Lower bounds from spin-reflection positivity for a C₁₂H₁₂ non-Kekulé diradical with one square in the Hubbard model

The molecule is C₁₂H₁₂, with the SMILES [CH2]C(=C)C=C1C(=C)C([CH2])=C1C=C. Its 12 carbons, numbered in that order, have one π orbital each, and the 12 bonds are 1–2–3, 4–5–6–7, 8–9, 10–11–12, 2–4, 5–10, 6–8 and 8–10. The Hamiltonian is H = −t Σ hᵢⱼ + U Σ nᵢ↑nᵢ↓, where hᵢⱼ = Σσ (c†ᵢσ cⱼσ + h.c.) hops along a bond. Here t = 1 and U = 2, so energies are in units of t.

E(M) is the lowest energy of this finite lattice model with 12 π electrons and Sᶻ = M, that is, with total spin at least M. We certify these energies and the spin gap.

Bounds are rounded outwards (lower ones down, upper ones up), unless marked ≈. Differences and percentages come from the printed numbers, and errors marked < are rounded up.

Atoms 1, 3, 4, 6, 9, 10 and 12 form one sublattice, against five in the other, and we start from half the difference, M = 1. Exchange particles and holes for the down spins, with a sign on one sublattice. A state becomes a 792×792 matrix W, indexed by the occupations a of seven up electrons and b of seven down holes. H acts as L(W) = TW + WT + D∘W, where T is the spinless hopping, ∘ multiplies entries, and D(a, b) = 14 − 2a·b. The cross term is minus a Gram matrix.

Replacing a Hermitian W by |W| can't raise that term and changes no other, so some lowest state has W₀ ⪰ 0 (Lieb). If W ≻ 0 and L(W) ⪰ eW, then E(1) tr(W₀W) = tr(W₀L(W)) ≥ e tr(W₀W). This matrix form of Barta's bound needs only 792×792 factorizations for 627,264 amplitudes. The Hückel levels are ±2.461, ±1.768, ±1.293, ±0.884, ±0.603 and 0 (twice). W = 1 has L(W) = 2T, so the lowest seven give e ≈ 2×(−7.009) = −14.018. The best determinant found gives −8.69358 and a converged Lanczos vector −9.38592. Errors below are measured from the latter, as shares of the correlation energy between the two, 0.69234.

The matrix exp(−βT) is a projected spin-density-wave state, and multiplying its entries by exp(−gD), a Gutzwiller factor, keeps it positive. With tr W² = 1 and δ = 10⁻⁷ added to the diagonal, the largest e and the Rayleigh quotient bracket E(1) (a dash is below −100):

β | g = 0 | g = 0.05 | g = 0.1 | g = 0.2 | g = 0.3
0.3 | [−11.3, −5.7] | [−11.4, −5.4] | [−11.6, −5.0] | [−11.9, −4.3] | [−12.2, −3.7]
0.5 | [−10.33, −7.5] | [−10.5, −7.2] | [−10.7, −6.9] | [−11.1, −6.2] | [−11.5, −5.5]
0.7 | [−25, −8.2] | [−10.6, −8.1] | [−10.15, −8.0] | [−10.6, −7.4] | [−11.0, −6.7]
1.5 | [–, −8.65] | [−43, −8.89] | [−18.8, −9.03] | [−9.88, −9.00] | [−10.13, −8.62]
3 | [–, −8.52] | [−61, −8.85] | [−30, −9.09] | [−19.3, −9.26] | [−16.3, −9.05]
10 | [–, −8.42] | [–, −8.77] | [–, −9.03] | [–, −9.23] | [–, −9.06]

The best lower bound here, at β = 1.5 and g = 0.2, errs by 71%, and the best upper bound, at β = 3 and g = 0.2, by 18%. The latter state's own lower bound is worse than that of W = 1. Lanczos vectors grown from W = 1 needn't be positive, so δ is tuned for their lower bounds.

steps | least eigenvalue of W | δ | E(1) ≥ | error | E(1) ≤ | error
4 | −0.03 | 0.1 | −11.50 | 305% | −7.458 | 278%
8 | −0.01 | 0.1 | −10.16 | 112% | −9.011 | 54%
12 | −0.02 | 0.3 | −11.71 | 336% | −9.329 | 8.2%
16 | −0.004 | 0.1 | −12.18 | 404% | −9.3811 | 0.70%
24 | −9×10⁻⁵ | 0.001 | −10.93 | 223% | −9.38589 | 0.0043%
32 | −3×10⁻⁶ | 3×10⁻⁵ | −9.49 | 15% | −9.38592 | <0.002%

After 91 Lanczos steps, W's eigenvalues begin 0.896, 0.208, 0.188, 0.171 and 0.140, and nine of the 792 are below 10⁻⁷. With δ = 10⁻⁹ it proves −9.38594 ≤ E(1) ≤ −9.38592, in 7.8 s. Other sectors go the same way.

M | size of W | free electrons | E(M) ≥ | E(M) ≤ | E(M) − E(M − 1)
0 | 924 | −14.018 | −9.3860 | −9.3859 | –
1 | 792 | −14.018 | −9.3860 | −9.3859 | [−0.0001, 0.0001]
2 | 495 | −12.812 | −8.6144 | −8.6143 | [0.7715, 0.7717]
3 | 220 | −11.044 | −7.4871 | −7.4870 | [1.1272, 1.1274]
4 | 66 | −8.458 | −5.8128 | −5.8127 | [1.6742, 1.6744]
5 | 12 | −4.922 | −3.4132 | −3.4131 | [2.3995, 2.3997]
6 | 1 | 0.000 | 0.0000 | 0.0000 | [3.4131, 3.4132]

So E(1) belongs to a triplet, no state lies more than 0.0001 below it, and the lowest state of higher spin is 0.7715 to 0.7717 above it, against 1.206 for free electrons.